Closed-form bounds for a benzenoid C₃₄H₂₀ hydrocarbon of eight rings in the Hubbard model

The molecule is C₃₄H₂₀, with the SMILES c1ccc2c(c1)ccc1c3ccc4c5ccccc5c5ccccc5c4c3c3ccccc3c21. Its 34 carbons, numbered in that order, have one π orbital each, and the 41 bonds are 1–2–3–4–5–6, 7–8–…–34, 1–6, 4–34, 5–7, 9–34, 10–27, 13–26, 14–19, 20–25 and 28–33. The Hamiltonian is H = −t Σ hᵢⱼ + U Σ nᵢ↑nᵢ↓, where hᵢⱼ = Σσ (c†ᵢσ cⱼσ + h.c.) hops along a bond. Here t = 1 and U = 1, so energies are in units of t.

We bracket E₀, the lowest energy of this finite lattice model with 34 π electrons, from the bond graph and its spectrum. Working figures are rounded, while bounds come from interval arithmetic.

Bounds are rounded outwards (lower ones down, upper ones up), and working figures to the nearest. Gaps and percentages come from the printed bounds.

The graph is bipartite, with the 17 atoms 1, 3, 5, 8, 10, 12, 14, 16, 18, 20, 22, 24, 26, 28, 30, 32 and 34 on one sublattice and 17 on the other, so by Lieb's theorem the ground state has spin 0. Its adjacency matrix A has no zero eigenvalues, and the eigenvalues are ±x, where y = x² solves y¹⁷ − 41y¹⁶ + 758y¹⁵ − … − 4096 = 0. So x = 2.6405, 2.4571, 2.1746, 1.9785, 1.9535, 1.7358, 1.4142 (twice), 1.3528, 1.3032, 1.1145, 1 (twice), 0.7945, 0.6958, 0.6093 and 0.5108. Dropping the repulsion gives E₀ ≥ −2Σx ≥ −48.299.

At half filling the repulsion equals 0.5Σ(nᵢ − 1)². Give each atom all of its repulsion and half of each hop. Its d neighbours act as one orbital with hopping √d/2, so that star's lowest energy is 0.25 − √(0.0625 + d). With 20 of degree 2 and 14 of degree 3, E₀ ≥ −20×1.1862 − 14×1.5000 = −44.7240.

Langer and Mattis's bound splits H − 8.5 by spin, into two copies of Tσ + 0.25Σsᵢ(nᵢσ − ½), where Tσ is one spin's hopping and sᵢ = 2nᵢ,−σ − 1 = ±1 is conserved. With s the diagonal matrix of those signs, each is at least −½tr√(A² + 0.0625 − 0.25(As + sA)). Changing sign on one sublattice reverses only the last term, so by concavity it can be dropped:
E₀ ≥ 8.5 − tr√(A² + 0.0625) ≈ 8.5 − 2(2.6523 + 2.4698 + 2.1889 + 1.9942 + 1.9694 + 1.7537 + 2×1.4361 + 1.3757 + 1.3270 + 1.1422 + 2×1.0308 + 0.8329 + 0.7393 + 0.6586 + 0.5687) = −40.7130, and the certified bound is E₀ ≥ −40.714.

Counting closed walks avoids the eigenvalues. From tr A² = 82, Jensen's inequality gives E₀ ≥ 8.5 − 34√(41/17 + 0.0625) ≥ −44.982. The graph has 41 bonds, 62 two-bond paths, 98 three-bond paths, 14 three-armed stars and eight 6-cycles, so tr A⁴ = 2×41 + 4×62 = 330 and tr A⁶ = 2×41 + 12×62 + 6×98 + 12×14 + 12×8 = 1678. The Gauss rule with these moments of y = x² has nodes at the roots of 562y² − 3749y + 3587, 1.1577 and 5.5131, with weights 24.2103 and 9.7897. It can only overestimate √(y + 0.0625), whose fourth derivative is negative, so E₀ ≥ −41.360, which recovers 85% of the 4.268 that Jensen lost.

From above, the free determinant has double occupancy 1/4 on each atom, so E₀ ≤ 8.5 − 2Σx ≤ −39.798.

The free determinant Φ can also be mixed with Σ(nᵢ↑ − ½)(nᵢ↓ − ½)Φ. Φ's bond orders pᵢⱼ = (sign A)ᵢⱼ run from 0.432 on 19–20 to 0.747 on 7–8. Before rounding, they have Σp⁴ = 5.689 over all pairs and Σp³ = 8.900 over bonds. By Wick's theorem the new state has norm² v = (34 + 2×5.689)/16 = 2.836, and lies (48.299 + 2×8.900)/(4v) = 5.827 above Φ. This two-state mixture has about −39.799 + 2.9135 − √(2.9135² + v), and gives E₀ ≤ −40.250.

With the two-state mixture, −40.714 ≤ E₀ ≤ −40.250, a gap of 1.2% of that state's binding energy from separate atoms. Redoing the closed-form constructions at other U gives:

U | E₀ ≥ | ≤ free determinant | ≤ two-state mixture | gap to the best of these
0.25 | −46.233 | −46.173 | −46.203 | 0.065%
0.5 | −44.282 | −44.048 | −44.167 | 0.26%
2 | −34.768 | −31.298 | −32.838 | 5.9%
3 | −30.097 | −22.798 | −25.717 | 17%
4 | −26.378 | −14.298 | −18.724 | 41%